Density-matrix bounds for disulfur difluoride (FSSF) as the S1–F1 bond stretches, (4e, 4o)

The model geometry is C2, with these bond lengths in Å: S1–F1, S2–F2 1.65; S1–S2 1.92. Angle: F1–S1–S2 108°. Dihedral: F1–S1–S2–F2 −89°. From there S1–F1 is set to r = 1.4, 1.65, 2, 2.4, 2.8 and 3.3 Å, the pieces moving rigidly. At each point H is the Coulomb Hamiltonian of 4 electrons in the 4 natural orbitals of a singlet CASSCF/cc-pVDZ solution, with 23 inner orbitals kept full. This finite model is defined by its integrals in double precision, and its lower bounds say nothing about the continuum.

Orbitals at 1.65 Å (main atomic weights):
1: σ(S1–S2); S2 3p 47%, S1 3p 44%
2: σ(S1–F1); F1 2p 71%, S1 3p 24%
3: σ*(S1–F1); S1 3p 48%, F1 2p 21%, non-valence 12%
4: σ*(S1–S2); S1 3p 38%, S2 3p 32%, non-valence 14%

E(r) is H's lowest singlet eigenvalue, in millihartree (mEh) from −993.866 hartree. The correlation energy will mean its depth below the restricted Hartree–Fock solution of H that is reached from Φ, the closed-shell determinant of these orbitals with most weight in that state. How do the lower bounds hold up along this path, and do MP2 or coupled cluster fall below them?

Energy bounds are rounded outwards (lower ones down, upper ones up), and MP2, CCSD and CCSD(T) energies towards E. The bounds' gaps, and the percentages that follow, come from the printed numbers, and are rounded up where marked ≤.

⟨H⟩ is linear in the one- and two-electron density matrices (the moments), so its minimum under conditions that every state obeys is a lower bound, here certified in interval arithmetic. The minimizing moments are called the optimum. With annihilators a, occupations n = a†a and their total N, ⟨B†B⟩ ≥ 0 for any linear combination B of monomials aa (D), a†a† (Q) or a†a (G). For aaa (T1) or a†aa (T2), the three-electron terms cancel in ⟨B†B + BB†⟩ ≥ 0. The moments are spin-invariant, and obey the sum rules ⟨X(N − 4)⟩ = ⟨XS_z⟩ = 0 for X = 1 or a†a.

Full CI gives the trial state Ψ, which is numerically exact, so the gaps below are the lower bounds' own slack.
r | natural occupations | weight of Φ | correlation energy | E ≤
1.4 Å | 1.99 1.98 0.02 0.01 | 0.99 | 29.0 | 18.502
1.65 Å | 1.98 1.97 0.04 0.02 | 0.97 | 39.3 | −39.097
2 Å | 1.98 1.87 0.13 0.02 | 0.93 | 63.7 | −18.131
2.4 Å | 1.98 1.62 0.38 0.02 | 0.80 | 112 | 11.382
2.8 Å | 1.98 1.35 0.65 0.02 | 0.67 | 164 | 23.276
3.3 Å | 1.98 1.15 0.85 0.02 | 0.57 | 212 | 27.275

Lower bounds, with each gap as a share of the correlation energy:
r | DQ | DQG | DQG+T1 | DQG+T1+T2
1.4 Å | 3.99 (50%) | 18.279 (0.77%) | 18.497 (0.017%) | 18.501 (≤ 0.0035%)
1.65 Å | −59.7 (52%) | −39.436 (0.86%) | −39.112 (0.038%) | −39.098 (≤ 0.0026%)
2 Å | −33.92 (25%) | −18.644 (0.81%) | −18.153 (0.035%) | −18.132 (≤ 0.0016%)
2.4 Å | 0.41 (9.8%) | 10.963 (0.37%) | 11.363 (0.017%) | 11.381 (≤ 0.00090%)
2.8 Å | 13.14 (6.2%) | 23.051 (0.14%) | 23.262 (0.0085%) | 23.275 (≤ 0.00061%)
3.3 Å | 15.96 (5.3%) | 27.153 (0.058%) | 27.267 (0.0038%) | 27.274 (≤ 0.00048%)
mean seconds | 0.02 | 0.03 | 0.04 | 0.09

Next is the DQG optimum, uncertified. An eigenvalue is the least value of a condition's mean square over B with coefficients of norm 1 (– if above −10⁻⁵).
r | DQG gap | largest difference from Ψ's occupations | T1 eigenvalue | T2 eigenvalue | gap closed by T1
1.4 Å | 0.223 | 0.0003 | −0.00041 | −0.00071 | 98%
1.65 Å | 0.339 | 0.0004 | −0.00078 | −0.0013 | 96%
2 Å | 0.513 | 0.0006 | −0.0018 | −0.0029 | 96%
2.4 Å | 0.419 | 0.0006 | −0.0024 | −0.0041 | 95%
2.8 Å | 0.225 | 0.0016 | −0.0015 | −0.0026 | 94%
3.3 Å | 0.122 | 0.0019 | −0.00095 | −0.0021 | 93%

At 1.65 Å, Ψ has the leading weights |2200⟩ 0.975, |2020⟩ 0.016, |0202⟩ 0.0060 (digits are occupations of that point's natural orbitals, in order). The DQG optimum violates T1, for example on orbitals 1 [σ(S1–S2)], 2 [σ(S1–F1)], 3 [σ*(S1–F1)] and 4 [σ*(S1–S2)]. Take B₁ = a₄↑a₂↓a₂↑ and B₂ = a₃↑a₂↓a₁↑ (braces are anticommutators).
rounded mean of | Ψ | DQG
{B₁†, B₁} = n₂↑n₂↓n₄↑ + (1−n₂↑)(1−n₂↓)(1−n₄↑) = 1 − n₂↑ − n₂↓ − n₄↑ + n₂↑n₂↓ + n₂↑n₄↑ + n₂↓n₄↑ | 0.02307 | 0.02275
{B₂†, B₂} = n₁↑n₂↓n₃↑ + (1−n₁↑)(1−n₂↓)(1−n₃↑) | 0.00022 | 0.00015
{B₁†, B₂} = [n₂↓ + (1−n₂↓)]a†₂↑a†₄↑a₃↑a₁↑ = a†₂↑a†₄↑a₃↑a₁↑ | 0.00213 | 0.00289
In the last column the cross term's size exceeds the Cauchy–Schwarz limit √(0.02275×0.00015) = 0.00185. For B = B₁ − 6B₂, ⟨B†B + BB†⟩ = 0.02275 + 36×0.00015 − 12×0.00289 = −0.00653, against 0.00543 in Ψ. Alone, this 2×2 block gives E ≥ −39.368, closing 20% of the gap.

At 2 Å, where the DQG gap is largest in mEh, Ψ has the leading weights |2200⟩ 0.929, |2020⟩ 0.062, |0202⟩ 0.0074. The DQG optimum violates T1, for example on orbitals 1 [σ(S1–S2)], 2 [σ(S1–F1)], 3 [σ*(S1–F1)] and 4 [σ*(S1–S2)]. Take B₁ = a₄↑a₂↓a₂↑ and B₂ = a₃↑a₂↑a₁↓.
rounded mean of | Ψ | DQG
{B₁†, B₁} = n₂↑n₂↓n₄↑ + (1−n₂↑)(1−n₂↓)(1−n₄↑) = 1 − n₂↑ − n₂↓ − n₄↑ + n₂↑n₂↓ + n₂↑n₄↑ + n₂↓n₄↑ | 0.0699 | 0.0690
{B₂†, B₂} = n₁↓n₂↑n₃↑ + (1−n₁↓)(1−n₂↑)(1−n₃↑) | 0.0001 | 0.0000
{B₁†, B₂} = −[n₂↑ + (1−n₂↑)]a†₂↓a†₄↑a₃↑a₁↓ = −a†₂↓a†₄↑a₃↑a₁↓ | 0.0028 | 0.0062
For B = B₁ − 7B₂, the last column gives ⟨B†B + BB†⟩ = 0.0690 + 49×0.0000 − 14×0.0062 = −0.0178, against 0.0356 in Ψ. Alone, this 2×2 block gives E ≥ −18.442, closing 39% of the gap.

At 3.3 Å, Ψ has the leading weights |2200⟩ 0.570, |2020⟩ 0.421, |0202⟩ 0.0054. The DQG optimum violates T1, for example on orbitals 1 [σ(S1–S2)], 2 [σ(S1–F1)], 3 [σ*(S1–F1)] and 4 [σ*(S1–S2)]. Take B₁ = a₄↓a₄↑a₂↑ and B₂ = a₄↑a₃↓a₁↑.
rounded mean of | Ψ | DQG
{B₁†, B₁} = n₂↑n₄↑n₄↓ + (1−n₂↑)(1−n₄↑)(1−n₄↓) = 1 − n₂↑ − n₄↑ − n₄↓ + n₂↑n₄↑ + n₂↑n₄↓ + n₄↑n₄↓ | 0.42608 | 0.43142
{B₂†, B₂} = n₁↑n₃↓n₄↑ + (1−n₁↑)(1−n₃↓)(1−n₄↑) | 0.00011 | 0.00000
{B₁†, B₂} = −[n₄↑ + (1−n₄↑)]a†₂↑a†₄↓a₃↓a₁↑ = −a†₂↑a†₄↓a₃↓a₁↑ | 0.00546 | 0.00955
In the last column B₂ has a mean square of about zero, which by Cauchy–Schwarz leaves no room for such a cross term. For B = B₁ − 28B₂, ⟨B†B + BB†⟩ = 0.43142 + 784×0.00000 − 56×0.00955 = −0.10338, against 0.20656 in Ψ. Alone, this 2×2 block, the better of two tried, gives E ≥ 27.185, closing 26% of the gap.

MP2, CCSD (iterated from the CISD amplitudes) and CCSD(T) are floating-point values for the same H, on the restricted Hartree–Fock solution that Φ relaxes to. A value below a lower bound is marked with the first rung that shows it. Unmarked values lie above E.
r | HOMO–LUMO gap (hartree) | MP2 | CCSD | CCSD(T)
1.4 Å | 1.07 | 27.3 | 18.511 | 18.504
1.65 Å | 1.01 | −25.9 | −39.068 | −39.089
2 Å | 0.66 | 7.2 | −18.048 | −18.115
2.4 Å | 0.39 | 60.5 | 11.470 | 11.357 < DQG+T1
2.8 Å | 0.27 | 90.4 | 23.337 | 23.186 < DQG+T1
3.3 Å | 0.20 | 91.5 | 27.306 | 27.104 < DQG
CCSD(T) is below this H's exact energy at 2.4 Å, 2.8 Å and 3.3 Å, at 3.3 Å by at least 27.274 − 27.104 = 0.17 mEh (0.080% of the correlation energy).

One point's lower bound and another's upper bound enclose E(3.3 Å) − E(1.65 Å), which the trial energies put at 66.372.
conditions | at least | at most | width over that
DQG | 27.153 − (−39.097) = 66.25 | 27.275 − (−39.436) = 66.711 | 0.69%
DQG+T1 | 27.267 − (−39.097) = 66.364 | 27.275 − (−39.112) = 66.387 | 0.035%
DQG+T1+T2 | 27.274 − (−39.097) = 66.371 | 27.275 − (−39.098) = 66.373 | 0.0030%
DQ proves that 1.65 Å is the lowest of these points in this orbital space.